14 to 49 fermions held together by a power-law potential

N identical fermions move in the three-dimensional continuum at zero total momentum, with H = Σpᵢ²/2m + Σv(rᵢⱼ) over all pairs and v(r) = r⁶. Units are ħ = m = 1. They have four spin states. Bound the bottom E of the spectrum when these hold 4 + 4 + 4 + 2, 10 + 10 + 6 + 1 or 15 + 15 + 12 + 7 particles.

Bounds are rounded outwards (lower ones down, upper ones up), with each boson energy in the summary rounded up. Gaps come from the printed numbers.

Pairs. At zero total momentum H is the sum over pairs of ap² + v with a = 2/N (Hall–Post), so an even pair is above that operator's lowest even level, and an odd pair above its lowest odd one. Even pairs outnumber odd ones by at most Σ(column − row) over the Young diagram whose columns are the spin populations.
Stars. H is also half the sum, over each choice of a central particle, of the others moving independently around it in ap² + v with a = 1/(N − 1) (Lévy-Leblond). They must fill its levels by Pauli's rule. Let Fₙ be the sum of the lowest n states; labels such as 1p count the levels within a partial wave. A spin state with n particles then contributes [(N − n)Fₙ + nFₙ₋₁]/2.
Upper bounds come from determinants of oscillator orbitals, the lowest being exp(−r²/2s), filled in the order x, y, z, xx, xy, xz, yy, …. With Q quanta, their internal kinetic energy is (Q + (3/2)(N − 1))/2s, and their potential energy is a sum of Talmi integrals Iₖ, the means of v in the densities r²ᵏ exp(−r²/2s). As v is convex in r², any tangent α + λr² lies below it, and that solvable problem bounds E from the same side (envelope theory).

N = 4 + 4 + 4 + 2. At a = 1/7 the even and odd levels are at least 1.008 and 1.967. The diagram gives −1, so at least 46 of the 91 pairs are odd, and E ≥ 45 × 1.008 + 46 × 1.967 ≥ 135.8. At a = 1/13 the lowest states are at or above 0.633 (1s) and 1.236 (1p ×3), so E ≥ 15 F₄ + 6 F₃ + 6 F₂ + F₁ = 15 × 4.341 + 6 × 3.105 + 6 × 1.869 + 1 × 0.633 ≥ 95.5. The determinant has Q = 10 and ⟨H⟩ = 14.75/s + 36I₀ + 40I₁ + 15I₂. At s = 0.116, I₀, I₁, … ≈ 0.1639, 0.4917, 1.082, so ⟨H⟩ ≈ 127.2 + 41.8 and E ≤ 169.0. The tangent at r = 0.839 has α ≈ −0.6976 and λ ≈ 1.487, so E ≥ 91α + 29.5√(28λ) ≥ 126.8.

N = 10 + 10 + 6 + 1. At a = 2/27 the even and odd levels are at least 0.616 and 1.201. The diagram gives −80, so on average at least 215.5 of the 351 pairs are odd, and E ≥ 135.5 × 0.616 + 215.5 × 1.201 ≥ 342.2. At a = 1/26 the lowest states are at or above 0.376 (1s), 0.735 (1p ×3), 1.159 (1d ×5) and 1.297 (2s), so E ≥ 17 F₁₀ + 10 F₉ + 10.5 F₆ + 3 F₅ + 13 F₁ = 17 × 9.673 + 10 × 8.376 + 10.5 × 4.899 + 3 × 3.740 + 13 × 0.376 ≥ 315.7. The determinant has Q = 37 and ⟨H⟩ = 38/s + (5255/64)I₀ + (2643/16)I₁ + (45/32)I₂ + (1243/16)I₃ + (1575/64)I₄. At s = 0.0877, I₀, I₁, … ≈ 0.070825, 0.21248, 0.46745, 0.86812, 1.4469, so ⟨H⟩ ≈ 433.30 + 144.62 and E ≤ 578.0. The tangent at r = 0.823 has α ≈ −0.62148 and λ ≈ 1.3763, so E ≥ 351α + 76√(54λ) ≥ 437.0.

N = 15 + 15 + 12 + 7. At a = 2/49 the even and odd levels are at least 0.3939 and 0.7687. The diagram gives −237, so on average at least 706.5 of the 1176 pairs are odd, and E ≥ 469.5 × 0.3939 + 706.5 × 0.7687 ≥ 728.0. At a = 1/48 the lowest states are at or above 0.2379 (1s), 0.4642 (1p ×3), 0.7322 (1d ×5), 0.8189 (2s) and 1.0365 (1f ×7), so E ≥ 34 F₁₅ + 15 F₁₄ + 18.5 F₁₂ + 6 F₁₁ + 21 F₇ + 3.5 F₆ = 34 × 11.2929 + 15 × 10.2564 + 18.5 × 8.1834 + 6 × 7.1469 + 21 × 3.8271 + 3.5 × 3.0949 ≥ 823.2. The determinant has Q = 90 and ⟨H⟩ ≈ 81/s + (1.1167×10⁶) s³. At s = 0.0701, ⟨H⟩ ≈ 1155.5 + 384.7 and E ≤ 1540.2. The tangent at r = 0.793 has α ≈ −0.497358 and λ ≈ 1.18635, so E ≥ 1176α + 162√(98λ) ≥ 1161.8.

Summary. The first bound puts every pair in the even level. The gap is between the best lower bound and the upper one, relative to the trial state's kinetic energy.
N | no Pauli rule | parity | stars | envelope | upper bound | gap
4 + 4 + 4 + 2 | 91.7 | 135.8 | 95.5 | 126.8 | 169.0 | 26% (parity)
10 + 10 + 6 + 1 | 216.2 | 342.2 | 315.7 | 437.0 | 578.0 | 33% (envelope)
15 + 15 + 12 + 7 | 463.2 | 728.0 | 823.2 | 1161.8 | 1540.2 | 33% (envelope)
Subtracting the energy of a Gaussian state of as many bosons proves that antisymmetry costs at least 135.8 − 95.8 = 40.0 for N = 14, 437.0 − 225.7 = 211.3 for N = 27 and 1161.8 − 483.5 = 678.3 for N = 49.